CO₃²⁹⁺ as a rectangle, lowest π state: a two-sided bound from Temple's inequality, with the next level bounded by Sturmians

An electron moves around these fixed nuclei, with positions (x, y, z) in bohr:
  1: charge 6 at (0.262, 0.187, 0)
  2: charge 8 at (0.262, −0.133, 0)
  3: charge 8 at (−0.186, 0.187, 0)
  4: charge 8 at (−0.186, −0.133, 0)
E is the lowest level that is odd in z. In atomic units, without the constant repulsion between the nuclei, H = −∇²/2 + V, where V is the sum over the nuclei of −(charge)/(distance from the nucleus). The lowest such state is χ = z times a positive function, as it has no nodes beyond those that its symmetry forces. Since ∇²χ = 0, ∇²(χf) = χΔf, where Δf = ∇²f + 2∇χ·∇f/χ.
A variational calculation with many Gaussians gives E ≈ −54.91 (computed). It guides the search, but the proof does not rely on it. The task is to bound E from both sides, without a basis set. Proved bounds are rounded outwards at each step, and the window comes from the printed bounds.

Let E₁ be the next level among states that are odd in z, as the lowest one is. On these states (H − E)(H − E₁) ≥ 0, as no level lies between. For a trial state with mean ⟨H⟩ < E₁ and variance σ² = ⟨H²⟩ − ⟨H⟩², that gives
  ⟨H⟩ − σ²/(E₁ − ⟨H⟩) ≤ E ≤ ⟨H⟩ (Temple's inequality).
E₁ may be replaced by a proved lower bound that is still above ⟨H⟩, but not by a variational estimate, which is too high. So first bound E₁ from below.

Let T = (k² − ∇²)/2. By the Birman–Schwinger principle, H has as many levels below −k²/2 as −kT⁻¹V has eigenvalues above k. For one nucleus of charge Z, that operator's eigenvalues are Z/n, and its eigenfunctions are the Sturmians of shell n, which are hydrogen-like orbitals that all have the exponent k. Keep the shells n ≤ N on each nucleus, and raise its other eigenvalues to Z/(N + 1). In the inner product ⟨f|T|g⟩, that gives
  −kT⁻¹V ≤ C + F,
where the number C is the sum of Z/(N + 1) over the nuclei, and F is the sum of Z(1/n − 1/(N + 1)) times the projection on each shell that is kept. F has finite rank, so its eigenvalues are those of a small matrix of the Sturmians' overlaps. These are polynomials times exponentials, such as (1 + kR) exp(−kR) for two 1s Sturmians a distance R apart. If C plus F's second largest eigenvalue on these states is at most k, then E₁ ≥ −k²/2. Here are the smallest such k, rounded up, as shells are added:
  N | size of the matrix | C | k | F's two largest eigenvalues | −k²/2, rounded down
  2 | 4 | 10.000 | 11.4 | 1.745, 1.393 | −65.0
  3 | 16 | 7.500 | 9.85 | 3.487, 2.344 | −48.6
At k = 9.85, the condition was verified in interval arithmetic, which proves E₁ ≥ −48.6.

Terms that are alike share a coefficient, and are written as sums:
  Σ is over all the nuclei
  Σ_D is over nucleus 4
  Σ_K is over the pair (1, 2), 0.32 apart
  Σ_L is over the pair (3, 4), 0.32 apart
  Σ_M is over the pair (1, 3), 0.45 apart
  Σ_N is over the pair (2, 4), 0.45 apart
  Σ_O is over the pair (1, 4), 0.55 apart
  Σ_P is over the pair (2, 3), 0.55 apart
Inside a sum, a is the electron's distance from the first nucleus and b from the second. So |∇a| = 1 and Δa = 4/a, and c = ∇a·∇b is the cosine of the angle between the directions to the two nuclei. Also r² = x² + y² + z².

Now take ψ = χP, with P a combination of Slater-like functions, so that Hψ = χ(VP − ΔP/2). The variance is the mean square of Hψ/ψ − ⟨H⟩, the deviation of the local energy. The tables of regions show where that is large, but do not steer the search. Each round scans a fixed list of functions, with exponents and constants sized from the variational calculation, skipping any that are nearly combinations of those in use. Of the candidates that do not raise ⟨H⟩ too far, it keeps the one that gives the least σ². The others shown are sampled afterwards, favouring a low σ² or ⟨H⟩ but leaving out near-ties with the one kept. These rounds are only computed, and the last state is then treated rigorously.

Using the computed E, draw an exponent at random near 0.9√(−2E), and round it. Start with equal orbitals on all the nuclei, P = Σ(exp(−9.1a)).
Then ⟨H⟩ ≈ −51.10 and σ² ≈ 350. Temple's correction is about 350/2.5 ≈ 140.

Round 1. The variance comes from these regions:
  region | probability | share of σ² | mean deviation there
  within 0.1 of nucleus 1 | 1% | 19% | 90
  within 0.1 of nucleus 2 | 1% | 12% | 70
  within 0.1 of nucleus 3 | 1% | 12% | 70
  within 0.1 of nucleus 4 | 1% | 11% | 70
  in between | 92% | 46% | −2
  over 0.5 from every nucleus | 4% | under 0.5% | −4
Some of the candidates have these Laplacians:
  f = exp(−9.1√(0.1 + r²)), Δf = (82.81r²/(0.1 + r²) + 9.1r²/((0.1 + r²)√(0.1 + r²)) − 45.5/√(0.1 + r²)) exp(−9.1√(0.1 + r²)).
  f = Σ_K(exp(−4.55a − 9.1b)), Δf = Σ_K((−18.2/a − 36.4/b + 20.7025(5 + 4c)) exp(−4.55a − 9.1b)).
  f = Σ_O(b exp(−9.1a)), Δf = Σ_O((4/b − 36.4b/a + 82.81b − 18.2c) exp(−9.1a)).
  f = Σ_O(ab exp(−7.5a − 7.5b)), Δf = Σ_O((4a/b + 4b/a − 15a(3 + c) − 15b(3 + c) + 2c + 112.5ab(1 + c)) exp(−7.5a − 7.5b)).
  f = Σ_N((b² − a²) exp(−30b)), Δf = Σ_N((120a²/b − 240b − 900a² + 120ac + 900b²) exp(−30b)).
With the coefficients that minimize σ² for each of the 90 candidates, the results include:
  function | its coefficient | ⟨H⟩ | σ²
  exp(−9.1√(0.1 + r²)) | 24 | −54.69 | 16.6
  Σ_K(exp(−4.55a − 9.1b)) | −0.88 | −51.21 | 347
  Σ_O(b exp(−9.1a)) | −0.80 | −51.49 | 331
  Σ_O(ab exp(−7.5a − 7.5b)) | 830 | −54.44 | 28.0
  Σ_N((b² − a²) exp(−30b)) | 2.4 | −51.20 | 328
Keep exp(−9.1√(0.1 + r²)). Rounded, P = Σ(exp(−9.1a)) + 24 exp(−9.1√(0.1 + r²)).
Then ⟨H⟩ ≈ −54.7 and σ² ≈ 17. Temple's correction is about 17/6.1 ≈ 2.8.

Round 2. The variance comes from these regions:
  region | probability | share of σ² | mean deviation there
  within 0.1 of nucleus 1 | under 0.5% | 16% | 30
  within 0.1 of nucleus 2 | under 0.5% | 3% | 7
  within 0.1 of nucleus 3 | under 0.5% | 2% | 1
  within 0.1 of nucleus 4 | under 0.5% | 2% | −3
  in between | 92% | 73% | −0.3
  over 0.5 from every nucleus | 8% | 4% | 3.0
Some of the candidates have these Laplacians:
  f = z² exp(−9.1√(0.3 + r²))/(0.3 + r²), Δf = (6/(0.3 + r²) − 81.9z²/((0.3 + r²)√(0.3 + r²)) − 18z²/(0.3 + r²)² + 82.81r²z²/(0.3 + r²)² + 45.5r²z²/((0.3 + r²)²√(0.3 + r²)) + 8r²z²/(0.3 + r²)³) exp(−9.1√(0.3 + r²)).
  f = x² exp(−9.1√(0.1 + r²))/(0.1 + r²), Δf = (2/(0.1 + r²) − 81.9x²/((0.1 + r²)√(0.1 + r²)) − 18x²/(0.1 + r²)² + 82.81r²x²/(0.1 + r²)² + 45.5r²x²/((0.1 + r²)²√(0.1 + r²)) + 8r²x²/(0.1 + r²)³) exp(−9.1√(0.1 + r²)).
  f = Σ_O((a − b) exp(−9.1a)), Δf = Σ_O((4/a − 36.4(a − b)/a − 4/b + 18.2(c − 1) + 82.81(a − b)) exp(−9.1a)).
  f = Σ_K(exp(−9.1b)/(1 + a)), Δf = Σ_K((−36.4/(b(1 + a)) + 82.81/(1 + a) − 4/(a(1 + a)²) + 18.2c/(1 + a)² + 2/(1 + a)³) exp(−9.1b)).
  f = Σ_O((a² − b²) exp(−15a)), Δf = Σ_O((−120a + 60b²/a + 225a² − 225b² + 60bc) exp(−15a)).
With the coefficients that minimize σ² for each of the 89 candidates, the results include:
  function | its coefficient | ⟨H⟩ | σ²
  z² exp(−9.1√(0.3 + r²))/(0.3 + r²) | −40 | −54.76 | 15.0
  x² exp(−9.1√(0.1 + r²))/(0.1 + r²) | 22 | −54.73 | 9.97
  Σ_O((a − b) exp(−9.1a)) | 0.90 | −54.74 | 12.7
  Σ_K(exp(−9.1b)/(1 + a)) | 0.28 | −54.69 | 16.3
  Σ_O((a² − b²) exp(−15a)) | 1.8 | −54.75 | 12.1
Keep x² exp(−9.1√(0.1 + r²))/(0.1 + r²). Rounded, P = Σ(exp(−9.1a)) + 30 exp(−9.1√(0.1 + r²)) + 22x² exp(−9.1√(0.1 + r²))/(0.1 + r²).
Then ⟨H⟩ ≈ −54.7 and σ² ≈ 10. Temple's correction is about 10/6.1 ≈ 1.6.

Round 3. The variance comes from these regions:
  region | probability | share of σ² | mean deviation there
  within 0.1 of nucleus 1 | under 0.5% | 10% | 18
  within 0.1 of nucleus 2 | under 0.5% | 2% | −4
  within 0.1 of nucleus 3 | under 0.5% | 3% | −8
  within 0.1 of nucleus 4 | under 0.5% | 4% | −10
  in between | 92% | 75% | −0.2
  over 0.5 from every nucleus | 8% | 6% | 2.8
Some of the candidates have these Laplacians:
  f = Σ_P(ab exp(−4.55a − 4.55b)), Δf = Σ_P((4a/b + 4b/a − 9.1a(3 + c) − 9.1b(3 + c) + 2c + 41.405ab(1 + c)) exp(−4.55a − 4.55b)).
  f = Σ_M((a − b) exp(−9.1a)), Δf = Σ_M((4/a − 36.4(a − b)/a − 4/b + 18.2(c − 1) + 82.81(a − b)) exp(−9.1a)).
  f = Σ_D(a exp(−15a)), Δf = Σ_D((4/a − 90 + 225a) exp(−15a)).
With the coefficients that minimize σ² for each of the 88 candidates, the results include:
  function | its coefficient | ⟨H⟩ | σ²
  Σ_K(exp(−4.55a − 9.1b)) | 0.95 | −54.73 | 9.57
  Σ_P(ab exp(−4.55a − 4.55b)) | −15 | −54.80 | 8.39
  Σ_M((a − b) exp(−9.1a)) | 1.0 | −54.76 | 7.40
  Σ_D(a exp(−15a)) | 3.6 | −54.74 | 9.59
Keep Σ_M((a − b) exp(−9.1a)). Rounded, P = Σ(exp(−9.1a)) + 23 exp(−9.1√(0.1 + r²)) + 20x² exp(−9.1√(0.1 + r²))/(0.1 + r²) + Σ_M((a − b) exp(−9.1a)).
Then ⟨H⟩ ≈ −54.8 and σ² ≈ 7.5. Temple's correction is about 7.5/6.2 ≈ 1.2.

Round 4. The variance comes from these regions:
  region | probability | share of σ² | mean deviation there
  within 0.1 of nucleus 1 | under 0.5% | 1% | within ±0.5
  within 0.1 of nucleus 2 | under 0.5% | 5% | 5
  within 0.1 of nucleus 3 | under 0.5% | 4% | within ±0.5
  within 0.1 of nucleus 4 | under 0.5% | 2% | −3
  in between | 93% | 80% | −0.2
  over 0.5 from every nucleus | 7% | 8% | 2.7
Some of the candidates have these Laplacians:
  f = Σ_L(exp(−7.5a − 7.5b)), Δf = Σ_L((−30/a − 30/b + 112.5(1 + c)) exp(−7.5a − 7.5b)).
  f = Σ_O((a + b)² exp(−4.55a − 4.55b)), Δf = Σ_O((8(a + b)/a − 18.2(a + b)²/a + 8(a + b)/b − 18.2(a + b)²/b + 4(1 + c) − 36.4(1 + c)(a + b) + 41.405(1 + c)(a + b)²) exp(−4.55a − 4.55b)).
  f = Σ_P(exp(−4.55a − 4.55b)/(a + b)), Δf = Σ_P((−18.2/(a(a + b)) − 18.2/(b(a + b)) + 41.405(1 + c)/(a + b) − 4/(a(a + b)²) − 4/(b(a + b)²) + 18.2(1 + c)/(a + b)² + 4(1 + c)/(a + b)³) exp(−4.55a − 4.55b)).
  f = Σ_P((a + b)² exp(−4.55a − 4.55b)), Δf = Σ_P((8(a + b)/a − 18.2(a + b)²/a + 8(a + b)/b − 18.2(a + b)²/b + 4(1 + c) − 36.4(1 + c)(a + b) + 41.405(1 + c)(a + b)²) exp(−4.55a − 4.55b)).
  f = Σ_N(exp(−9.1b)/(1 + a)), Δf = Σ_N((−36.4/(b(1 + a)) + 82.81/(1 + a) − 4/(a(1 + a)²) + 18.2c/(1 + a)² + 2/(1 + a)³) exp(−9.1b)).
With the coefficients that minimize σ² for each of the 87 candidates, the results include:
  function | its coefficient | ⟨H⟩ | σ²
  Σ_L(exp(−7.5a − 7.5b)) | 2.6 | −54.80 | 5.89
  Σ_O((a + b)² exp(−4.55a − 4.55b)) | −2.8 | −54.83 | 6.06
  Σ_P(exp(−4.55a − 4.55b)/(a + b)) | 1.5 | −54.81 | 6.27
  Σ_P((a + b)² exp(−4.55a − 4.55b)) | −2.7 | −54.83 | 6.15
  Σ_O(b exp(−9.1a)) | no gain (meaning under about 1%)
  Σ_N(exp(−9.1b)/(1 + a)) | no gain
Keep Σ_L(exp(−7.5a − 7.5b)). Rounded, P = Σ(exp(−9.1a)) + 26 exp(−9.1√(0.1 + r²)) + 20x² exp(−9.1√(0.1 + r²))/(0.1 + r²) + Σ_M((a − b) exp(−9.1a)) + 3 Σ_L(exp(−7.5a − 7.5b)).
Then ⟨H⟩ ≈ −54.79 and σ² ≈ 6.0. Temple's correction is about 6.0/6.2 ≈ 0.97.

Round 5. The variance comes from these regions:
  region | probability | share of σ² | mean deviation there
  within 0.1 of nucleus 1 | under 0.5% | 1% | −3
  within 0.1 of nucleus 2 | under 0.5% | 4% | 1
  within 0.1 of nucleus 3 | under 0.5% | 6% | 6
  within 0.1 of nucleus 4 | under 0.5% | 3% | 2
  in between | 93% | 77% | −0.2
  over 0.5 from every nucleus | 7% | 9% | 2.7
Some of the candidates have these Laplacians:
  f = Σ_K(exp(−9.1a)/(1 + b)), Δf = Σ_K((−36.4/(a(1 + b)) + 82.81/(1 + b) − 4/(b(1 + b)²) + 18.2c/(1 + b)² + 2/(1 + b)³) exp(−9.1a)).
With the coefficients that minimize σ² for each of the 86 candidates, the results include:
  function | its coefficient | ⟨H⟩ | σ²
  Σ_P(ab exp(−4.55a − 4.55b)) | −11 | −54.842 | 4.87
  Σ_K(exp(−9.1a)/(1 + b)) | 0.86 | −54.814 | 5.45
  Σ_O(ab exp(−7.5a − 7.5b)) | 220 | −54.845 | 5.08
  z² exp(−9.1√(0.3 + r²))/(0.3 + r²) | −37 | −54.845 | 4.72
Keep z² exp(−9.1√(0.3 + r²))/(0.3 + r²). Rounded, P = Σ(exp(−9.1a)) + 27 exp(−9.1√(0.1 + r²)) + 20x² exp(−9.1√(0.1 + r²))/(0.1 + r²) + Σ_M((a − b) exp(−9.1a)) + 2.5 Σ_L(exp(−7.5a − 7.5b)) − 40z² exp(−9.1√(0.3 + r²))/(0.3 + r²).
Then ⟨H⟩ ≈ −54.84 and σ² ≈ 4.8. Temple's correction is about 4.8/6.2 ≈ 0.77.

Round 6. The variance comes from these regions:
  region | probability | share of σ² | mean deviation there
  within 0.1 of nucleus 1 | under 0.5% | 1% | −3
  within 0.1 of nucleus 2 | under 0.5% | 4% | 1
  within 0.1 of nucleus 3 | under 0.5% | 6% | 4
  within 0.1 of nucleus 4 | under 0.5% | 3% | 1
  in between | 94% | 80% | within ±0.05
  over 0.5 from every nucleus | 6% | 6% | 0.2
Some of the candidates have these Laplacians:
  f = Σ_M(exp(−4.55a − 4.55b)/(a + b)), Δf = Σ_M((−18.2/(a(a + b)) − 18.2/(b(a + b)) + 41.405(1 + c)/(a + b) − 4/(a(a + b)²) − 4/(b(a + b)²) + 18.2(1 + c)/(a + b)² + 4(1 + c)/(a + b)³) exp(−4.55a − 4.55b)).
  f = Σ_M(exp(−9.1a − 4.55b)), Δf = Σ_M((−36.4/a − 18.2/b + 20.7025(5 + 4c)) exp(−9.1a − 4.55b)).
  f = Σ_N(exp(−9.1a)/(1 + b)), Δf = Σ_N((−36.4/(a(1 + b)) + 82.81/(1 + b) − 4/(b(1 + b)²) + 18.2c/(1 + b)² + 2/(1 + b)³) exp(−9.1a)).
  f = Σ_K(exp(−9.1a − 4.55b)), Δf = Σ_K((−36.4/a − 18.2/b + 20.7025(5 + 4c)) exp(−9.1a − 4.55b)).
With the coefficients that minimize σ² for each of the 85 candidates, the results include:
  function | its coefficient | ⟨H⟩ | σ²
  Σ_D(a exp(−15a)) | 1.6 | −54.842 | 4.63
  Σ_O((a + b)² exp(−4.55a − 4.55b)) | −1.1 | −54.849 | 4.65
  Σ_M(exp(−4.55a − 4.55b)/(a + b)) | 0.46 | −54.857 | 4.17
  Σ_M(exp(−9.1a − 4.55b)) | 1.1 | −54.851 | 4.53
  Σ_N(exp(−9.1a)/(1 + b)) | no gain
  Σ_K(exp(−9.1a − 4.55b)) | 1.7 | −54.861 | 3.87
Keep Σ_K(exp(−9.1a − 4.55b)). Rounded, P = Σ(exp(−9.1a)) + 28 exp(−9.1√(0.1 + r²)) + 16x² exp(−9.1√(0.1 + r²))/(0.1 + r²) + 1.7 Σ_M((a − b) exp(−9.1a)) + 3 Σ_L(exp(−7.5a − 7.5b)) − 40z² exp(−9.1√(0.3 + r²))/(0.3 + r²) + 2 Σ_K(exp(−9.1a − 4.55b)).
Then ⟨H⟩ ≈ −54.86 and σ² ≈ 3.9. Temple's correction is about 3.9/6.3 ≈ 0.62.
In one more round, the best candidate cuts σ² by less than 13%, so stop here.

For the last state kept, integration with interval arithmetic on boxes, with separate bounds at the nuclei and far away, gives −54.885 ≤ ⟨H⟩ ≤ −54.841 and σ² ≤ 4.01. Temple's correction is at most 4.01/6.24 ≤ 0.643, which proves −55.528 ≤ E ≤ −54.841, a window of 0.69.